Two qubits, and one mode with tilted coupling

With Pauli matrices X, Y, Z and an untruncated oscillator a, in units of a's quantum,
H = 0.5(Z₁ + Z₂) + a†a + (X₁ + 0.5(Z₁ + X₂) + 0.25Z₂)(a + a†).
Bound the ground energy E from below, by sums of squares and by constraints on the ground state's moments.

Bounds are rounded outwards (lower ones down, upper ones up). Gaps and percentages come from the printed numbers.

H is real. A Ritz state with up to 20 quanta gives E ≤ −3.33768045, which is S ≈ 2.34 below the uncoupled level at −1.000. Dropping the square A†A with A = X₁ + 0.5(Z₁ + X₂) + 0.25Z₂ + a leaves −1.5625 + 0.5(Z₁ + Z₂) − X₁X₂ − 0.5(X₁Z₂ + Z₁X₂) − 0.25Z₁Z₂, so E ≥ −3.4073, a gap of 0.030 S.

Any other squares A†A may be dropped too, if what remains acts on the qubits alone. Letting A combine a, a† and qubit operators of the same symmetry gives −3.3421, closing 94% of that gap. Further terms in A, the best pair first, with the runners-up in brackets:
X₁a and X₁a†: −3.3394, 98% closed (in their place, the pair with X₂a would reach about −3.3397 and that with X₁X₂a −3.3410).
iY₁a and iY₁a†: −3.337734, 99.9% closed (in their place, the pair with Z₁a would reach about −3.337734 and that with iY₁X₂a −3.338622).

Allowing every A that is linear in the oscillator is the same as minimizing ⟨H⟩ over moments of degree 2 with all ⟨A†A⟩ ≥ 0, and gives −3.33768063. An eigenstate also has ⟨[H, O]⟩ = 0.
A ground state has ⟨O†[H, O]⟩ ≥ 0 as well, since O cannot lower its energy. One case limits the fourth moment:
O = a²: ⟨2X₁a†²a + Z₁a†²a + X₂a†²a + 0.5Z₂a†²a + 2a†²a²⟩ ≤ 0.

In the table O runs over the products whose commutator fits the degree, and ⟨Oᵢ†[H, Oⱼ]⟩ is a positive matrix.
constraints | moments | lower bound | gap/S | time
degree 2: squares | 51 | −3.33768063 | 7.7e-8 | 10 ms
and [H, O] | 51 | −3.33768058 | 5.6e-8 | 10 ms
and O†[H, O] | 51 | −3.33768058 | 5.6e-8 | 20 ms
degree 4: squares alone | 125 | −3.33768063 | 7.7e-8 | 20 ms
and O†[H, O] for O = a² | 125 | −3.33768052 | 3.0e-8 | 30 ms
and [H, O] | 125 | −3.33768049 | 1.7e-8 | 30 ms
and O†[H, O] | 125 | −3.33768049* | 1.7e-8 | 0.1 s
*Proved, but the solver was too inaccurate to tell whether these constraints give more.
Squares of degree 4 alone gain nothing, as their quartic terms cannot cancel. The solver's residuals are bounded with the ground state's ‖aᵏψ‖ ≤ 2.25ᵏ, which follows from taking those powers for O. Maximizing ⟨H⟩ under the last row's constraints gives E ≤ −3.33743 with no trial state.

With ⟨H⟩ held below the Ritz bound, the sixth row encloses these moments of the equal mixture of ground states:
moment | first row's optimum (uncertified) | proved
⟨Z₁⟩ | −0.554 | [−0.5540, −0.5539]
⟨Z₂⟩ | −0.635 | [−0.6355, −0.6354]
⟨X₁a⟩ | −1.385 | [−1.3849, −1.3848]
⟨Z₁a⟩ | −0.900 | [−0.9004, −0.9003]
⟨X₂a⟩ | −1.290 | [−1.2901, −1.2900]
⟨Z₂a⟩ | −1.030 | [−1.0302, −1.0301]
⟨a²⟩ | 2.738 | [2.7375, 2.7376]
⟨a†a⟩ | 2.732 | [2.7321, 2.7322]